Barta's rule for the spin-1/2 XXZ model on a wheel with five spokes

The bonds ⟨ij⟩ are 1–2, 1–5, 1–6, 2–3, 2–6, 3–4, 3–6, 4–5, 4–6, 5–6. H = Σ J [SᵢˣSⱼˣ + SᵢʸSⱼʸ + Δ SᵢᶻSⱼᶻ], in the sector whose total Sᶻ is N below its maximum. Does Barta's rule, that E₀ ≥ min Hψ/ψ for positive ψ, apply to the lowest level E₀ of the sector named? Enclose that level.
  (a) N = 3; J = 4 on 1–2, 1–5, 2–3, 3–4, 4–5 and 8 elsewhere; Δ = 0; even under the site swap (1 2)(3 5) and odd under ↑ ↔ ↓
  (b) N = 3; J = 4; Δ = 3; even under the site swap (1 2)(3 5) and odd under ↑ ↔ ↓
  (c) N = 3; J = 4; Δ = −1/2; even under the site swap (1 2)(3 5) and odd under ↑ ↔ ↓

Bounds are rounded outwards (lower ones down, upper ones up). Percentages come from the rounded numbers as printed.

(a) The amplitudes (with their weights) are ψ₁ on ↓↓↓↑↑↑ (4), ψ₂ on ↓↓↑↓↑↑ (2), ψ₃ on ↓↓↑↑↑↓ (2), ψ₄ on ↓↑↓↓↑↑ (4), ψ₅ on ↓↑↓↑↓↑ (4), ψ₆ on ↓↑↑↓↓↑ (4). The weight w counts the configurations that share an amplitude, up to a sign. H is symmetric for the squared norm Σ wψ², and ⟨H⟩ = Σ wψ(Hψ)/Σ wψ². Now
  (Hψ)₁ = 2ψ₂ + 4ψ₃ − 4ψ₄ + 2ψ₅ − 4ψ₆
  (Hψ)₂ = 4ψ₁ + 4ψ₃ + 4ψ₄ − 8ψ₅
  (Hψ)₃ = 8ψ₁ + 4ψ₂ − 4ψ₄
  (Hψ)₄ = −4ψ₁ + 2ψ₂ − 2ψ₃ − 4ψ₄ − 2ψ₅ + 2ψ₆
  (Hψ)₅ = 2ψ₁ − 4ψ₂ − 2ψ₄ + 2ψ₅ − 2ψ₆
  (Hψ)₆ = −4ψ₁ + 2ψ₄ − 2ψ₅ − 4ψ₆
The rule needs every off-diagonal element of H to be negative or zero. Around ψ₂ → ψ₁ → ψ₃ → ψ₂ the elements are 4, 4, 4. An odd number are positive, and changing the signs of amplitudes keeps the elements' product. So they cannot all be made negative, and the rule does not apply.

For an upper bound, ψ = (−2, 6, −3, −5, 2, 1) has Hψ = (20, −56, 28, 44, −16, −10) and ⟨H⟩ = (−160 − 672 − 168 − 880 − 128 − 40)/(16 + 72 + 18 + 100 + 16 + 4) = −1024/113 ≤ −9.0619. Yet (1, 3, 2, 3, 3, 3) goes to (−4, 0, 8, −14, −16, −16), from which the rule would give the false E₀ ≥ −16/3.

Making every off-diagonal element negative can only lower E₀, as replacing ψ by |ψ| shows, and then the rule holds. That matrix maps (10, 12, 11, 10, 6, 7) to (−148, −172, −168, −152, −90, −100), so E₀ ≥ −168/11 ≥ −15.2728. Completing squares keeps the signs:
  ⟨ψ|H + 10|ψ⟩ = (8/3)(−2ψ₁ + ψ₄ − ψ₅ + 3ψ₆)² + (4/5)(4ψ₁ + 2ψ₂ + 5ψ₃ − 2ψ₄)² + (8/51)(ψ₁ − 6ψ₂ − 2ψ₄ + 17ψ₅)² + (12/2465)(58ψ₁ + 9ψ₂ − 14ψ₄)² + (96/145)(3ψ₂ + 5ψ₄)² + (24/5)ψ₂² ≥ 0,
so E₀ ≥ −10.

Hence −10 ≤ E₀ ≤ −9.0619, a gap of 10% of the trial energy's depth below the best unsymmetrized configuration (at 0). Numerically (uncertified) E₀ ≈ −9.0759, so the lower bound has 99% of the slack.

(b) Now
  (Hψ)₁ = 2ψ₂ + 2ψ₃ − 2ψ₄ + 2ψ₅ − 2ψ₆
  (Hψ)₂ = 4ψ₁ − 12ψ₂ + 2ψ₃ + 4ψ₄ − 4ψ₅
  (Hψ)₃ = 4ψ₁ + 2ψ₂ − 4ψ₄
  (Hψ)₄ = −2ψ₁ + 2ψ₂ − 2ψ₃ − 14ψ₄ + 2ψ₆
  (Hψ)₅ = 2ψ₁ − 2ψ₂ − 10ψ₅
  (Hψ)₆ = −2ψ₁ + 2ψ₄ − 2ψ₆
Around ψ₂ → ψ₁ → ψ₃ → ψ₂ the elements are 4, 2, 2, so again the rule does not apply.

For an upper bound, ψ = (−2, 11, −3, −9, 3, 1) has Hψ = (38, −194, 50, 160, −56, −16) and ⟨H⟩ = (−304 − 4268 − 300 − 5760 − 672 − 64)/(16 + 242 + 18 + 324 + 36 + 4) = −17.7625. Yet (1, 1, 1, 1, 1, 3) goes to (−2, −6, 2, −10, −10, −6), from which the rule would give the false E₀ ≥ −10.

With its off-diagonal elements made negative, H maps (3, 10, 4, 8, 3, 2) to (−54, −184, −64, −150, −56, −26), so E₀ ≥ −75/4 = −18.75. Better,
  ⟨ψ|H + 18|ψ⟩ = 2(ψ₁ − ψ₂ + 4ψ₅)² + (−ψ₁ + ψ₄ + 8ψ₆)² + (2/5)(5ψ₁ + 5ψ₂ + 2ψ₃ + 4ψ₄)² + (4/215)(5ψ₁ + 43ψ₃ − 14ψ₄)² + (1/9159)(−589ψ₁ + 213ψ₄)² + (4400/213)ψ₁² ≥ 0,
so E₀ ≥ −18.

Hence −18 ≤ E₀ ≤ −17.7625, a gap of 4.1% of the trial energy's depth below the best unsymmetrized configuration (at −12). Numerically E₀ ≈ −17.7769, so the lower bound has 94% of the slack.

(c) Now
  (Hψ)₁ = 2ψ₂ + 2ψ₃ − 2ψ₄ + 2ψ₅ − 2ψ₆
  (Hψ)₂ = 4ψ₁ + 2ψ₂ + 2ψ₃ + 4ψ₄ − 4ψ₅
  (Hψ)₃ = 4ψ₁ + 2ψ₂ − 4ψ₄
  (Hψ)₄ = −2ψ₁ + 2ψ₂ − 2ψ₃ + 2ψ₆
  (Hψ)₅ = 2ψ₁ − 2ψ₂ + 4ψ₅
  (Hψ)₆ = −2ψ₁ + 2ψ₄ − 2ψ₆
Around ψ₂ → ψ₁ → ψ₃ → ψ₂ the elements are 4, 2, 2, so again the rule does not apply.

For an upper bound, ψ = (−5, 10, −6, −8, 3, 2) has Hψ = (26, −56, 32, 46, −18, −10) and ⟨H⟩ = (−520 − 1120 − 384 − 1472 − 216 − 80)/(100 + 200 + 72 + 256 + 36 + 16) = −474/85 ≤ −5.5764. Yet (1, 2, 1, 2, 1, 1) goes to (2, 14, 0, 2, 2, 0), from which the rule would give the false E₀ ≥ 0.

With its off-diagonal elements made negative, H maps (9, 10, 11, 9, 3, 6) to (−78, −86, −92, −72, −26, −48), so E₀ ≥ −26/3 ≥ −8.6667. Better,
  ⟨ψ|H + 6|ψ⟩ = 4(−ψ₁ + ψ₄ + 2ψ₆)² + (8/5)(ψ₁ − ψ₂ + 5ψ₅)² + (4/3)(2ψ₁ + ψ₂ + 3ψ₃ − 2ψ₄)² + (4/33)(ψ₁ + 8ψ₂ + 11ψ₄)² + (4/4015)(82ψ₁ + 73ψ₂)² + (456/73)ψ₁² ≥ 0,
so E₀ ≥ −6.

Hence −6 ≤ E₀ ≤ −5.5764, a gap of 7.6% of the trial energy's depth below the best unsymmetrized configuration (at 0). Numerically E₀ ≈ −5.5814, so the lower bound has 99% of the slack.